Thermal correlation of the spin-½ XY model on the alternating chain at T = 4

The infinite alternating chain has sites A and B in each cell (x). With a bare letter meaning cell 0, the bonds of type 1 are the translates of A–B; those of type 2 are the translates of A–B(−1). Each site has Pauli matrices X, Y, Z, and H is the sum of XᵢXⱼ + YᵢYⱼ over bonds of type 1 and −(1/2) XᵢXⱼ − (1/2) YᵢYⱼ over bonds of type 2. Bound ⟨X₁X₂⟩, where spin 1 is on A and spin 2 is on B, in any equilibrium state at temperature T = 4 that has all of H's symmetries.

Bounds are rounded outwards (lower ones down, upper ones up), unless marked "about". Gaps come from the printed numbers.

In equilibrium no local operator a can lower the free energy, which gives the energy–entropy balance ⟨a†[H,a]⟩/T ≥ ⟨a†a⟩ ln(⟨a†a⟩/⟨aa†⟩). The right side is convex, and so at least its tangent (1 + t)⟨a†a⟩ − c⟨aa†⟩ whenever c ≥ eᵗ.

Number the nearby sites 3 = B(−1), 4 = A(1). Then [H, X₁] = −2iZ₁Y₂ + iZ₁Y₃ and [H, Z₁] = −2iY₁X₂ + 2iX₁Y₂ + iY₁X₃ − iX₁Y₃, and so on. Symmetry, with complex conjugation, reduces the averages needed below to m₁ = ⟨X₁X₂⟩, m₂ = ⟨Z₁Z₂⟩, m₃ = ⟨X₁X₃⟩ and m₄ = ⟨X₂X₃⟩. Each inequality is scaled to whole numbers.

For a lower bound:
a = X₂ − X₁ − iY₁Z₂ + iZ₁Y₂ has ⟨a†a⟩ = 4 − 8m₁ − 4m₂, ⟨aa†⟩ = 4 + 4m₂ and ⟨a†[H,a]⟩ = 8 − 16m₁ − 8m₂ + 8m₃ − 8m₄, and with t = 1, c = 11/4 gives 5 + 12m₁ + 17m₂ + 2m₃ − 2m₄ ≥ 0.
a = Z₂ − iX₁Y₂ + iY₁X₂ − Z₁ has ⟨a†a⟩ = 4 − 8m₁ − 4m₂, ⟨aa†⟩ = 4 + 8m₁ − 4m₂ and ⟨a†[H,a]⟩ = 16 − 32m₁ − 16m₂ + 8m₃ − 8m₄, and with t = 3/2, c = 9/2 gives 6 + 24m₁ − 6m₂ + m₃ − m₄ ≥ 0.
The positive operator (1 + X₂X₃)(1 − X₁X₃) gives 1 − m₁ − m₃ + m₄ ≥ 0.
Added with weights 1, 3, 5, these make 28 + 79m₁ − m₂ ≥ 0. As no m exceeds 1 in size, m₁ ≥ −29/79, about −0.367.

For an upper bound:
a = X₂ − X₁ + iY₁Z₂ − iZ₁Y₂ has ⟨a†a⟩ = 4 + 4m₂, ⟨aa†⟩ = 4 − 8m₁ − 4m₂ and ⟨a†[H,a]⟩ = −8 − 8m₂ + 8m₃, and with t = 0, c = 1 gives −1 − 4m₁ − 5m₂ + m₃ ≥ 0.
a = Z₂ + iX₁Y₂ − iY₁X₂ − Z₁ has ⟨a†a⟩ = 4 + 8m₁ − 4m₂, ⟨aa†⟩ = 4 − 8m₁ − 4m₂ and ⟨a†[H,a]⟩ = −16 − 32m₁ + 16m₂ + 8m₃ + 8m₄, and with t = −1/4, c = 11/14 gives −27 − 142m₁ + 27m₂ + 14m₃ + 14m₄ ≥ 0.
The positive operator (1 − X₂X₃)(1 − X₁X₃) gives 1 + m₁ − m₃ − m₄ ≥ 0.
Added with weights 11, 2, 28, these make −37 − 300m₁ − m₂ + 11m₃ ≥ 0. As no m exceeds 1 in size, m₁ ≤ −1/12, about −0.083.

Imposing this for every a on k connected sites, at 12 equally spaced t up to ±0.6875, with stationarity and positive density matrices on k + 1 sites, is a semidefinite program. Gaps are relative to the size of a 14-site cluster's uncertified −0.24.
k | shapes of k sites | unknown averages | m₁ ≥ | m₁ ≤ | gap | time
1 | 1 | 4 | −1.000 | 0.502 | 626% | 0.3 s
2 | 2 | 6 | −0.304 | −0.197 | 45% | 0.2 s
3 | 1 | 28 | −0.271 | −0.213 | 24% | 0.5 s
4 | 2 | 63 | −0.257 | −0.227 | 13% | 15 s

At k = 4, the range is [−0.964, 0.964] without the balance inequalities, [−0.374, −0.227] with only the negative t, [−0.257, −0.184] with only the positive t, and [−0.258, −0.226] with four t up to ±0.5625. Leaving out stationarity gives [−0.259, −0.225]. At other temperatures, with the t spaced to suit, it is [−0.064, −0.061] at T = 16, [−0.127, −0.121] at T = 8, [−0.491, −0.394] at T = 2 and [−0.769, −0.568] at T = 1.